The low levels of He₂H₂⁵⁺ as a fork

Nucleus 1 (charge 2) is at (0,0,0); nuclei 2,3 (charge 1) are at height z = 2.5, 1.25 from the z axis, at azimuths 0° and 180°; nucleus 4 (charge 2) is at (0,0,−2.5). They are held fixed. An electron in ℝ³, at distances r₁, …, r₄ from them, has H = −½Δ − 2/r₁ − 1/r₂ − 1/r₃ − 2/r₄ in atomic units. Which levels lie below −1.62, and in what order?

Bounds are rounded outwards (lower ones down, upper ones up). Gaps come from the printed bounds.

The point group C₂v makes the sites within {2,3} equivalent. Its 4 symmetry sectors are named here by a function that belongs to each, about the centroid, (s) being the invariant one. The second level of (s) is called 2(s). One s orbital on each of the 4 sites spans 3×(s) and (x), and the 12 p orbitals span 4×(s), 4×(x), 3×(y) and (xy).

The table gives the distances Rᵢⱼ and, from their unrounded values, the potential of the other charges Zⱼ and ⟨H⟩ (rounded up) in each nucleus's own 1s orbital.
site | to 1 | to 2 | to 3 | to 4 | Σ Zⱼ/Rᵢⱼ | 1s energy
1 | 0 | 2.80 | 2.80 | 2.5 | 1.52 | −3.51
2 | 2.80 | 0 | 2.5 | 5.15 | 1.50 | −1.98
4 | 2.5 | 5.15 | 5.15 | 0 | 1.19 | −3.18

By Birman–Schwinger, the levels below −(1.8)²/2 are as many as the eigenvalues above 1.8 of Σ ZᵢPᵢₙ/n, where Zᵢ is site i's charge and Pᵢₙ projects on its shell n of Sturmians (hydrogen orbitals with exponent 1.8) in the inner product of −½Δ + 1.62. Past shell N, replacing 1/n by 0 can only lower that count, and by 1/(N+1) only raise it. The larger count is finite once 6/(N+1) < 1.8, from N = 3 on. Interval arithmetic gives these numbers of levels in each sector, and of states in all:
N | (s) | (x) | (y) | others | states | time
2 | ≥2 | ≥0 | ≥0 | ≥0 | ≥2 | 10 ms
3 | 2–8 | 0–3 | 0–3 | 0 | 2–14 | 40 ms
4 | 3–6 | 0–3 | 0–2 | 0 | 3–11 | 30 ms
6 | 3–4 | 1–2 | 1 | 0 | 5–7 | 50 ms
8 | 3–4 | 2 | 1 | 0 | 6–7 | 0.1 s
12 | 4 | 2 | 1 | 0 | 7 | 1.4 s
So exactly 7 states, not counting spin, lie below −1.62.

Moving the exponent from 1.8 until a count changes encloses each level E.
level | N=4 (0.2 s) | N=8 (0.6 s) | N=13 (5.0 s) | functions | last gap/(−E)
1(s) | [−4.03, −2.87] | [−3.61, −3.43] | [−3.554, −3.504] | 959 | 1%
2(s) | [−3.96, −2.50] | [−3.34, −2.95] | [−3.22, −3.11] | 959 | 4%
3(s) | [−2.39, −1.68] | [−2.193, −2.138] | [−2.179, −2.164] | 959 | 0.7%
4(s) | [−2.14, −1.21] | [−1.80, −1.61] | [−1.740, −1.692] | 959 | 3%
1(x) | [−2.14, −1.57] | [−1.924, −1.888] | [−1.9141, −1.9075] | 861 | 0.3%
2(x) | [−1.91, −1.15] | [−1.698, −1.625] | [−1.680, −1.667] | 861 | 0.8%
1(y) | [−1.93, −1.52] | [−1.832, −1.813] | [−1.8277, −1.8253] | 770 | 0.1%
Of 14 pairs of levels in different sectors, these columns order 6, 13 and 14. N = 13 proves 1(s) < 2(s) < 3(s) < 1(x) < 1(y) < 4(s) < 2(x). For the ground level, the first table's −3.51 is a better ceiling.

The first excitation, to 2(s), costs between 0.290 and 0.444.

With all lengths times 2, N = 13 gives 1(s) in [−2.84, −2.65], 2(s) in [−2.75, −2.40], 3(s) in [−1.373, −1.342], 1(x) in [−1.274, −1.243], 1(y) in [−1.233, −1.222], 4(s) in [−1.344, −1.298] and 2(x) in [−1.226, −1.188]. So on the way 1(x) crosses 4(s) and 1(y) crosses 4(s).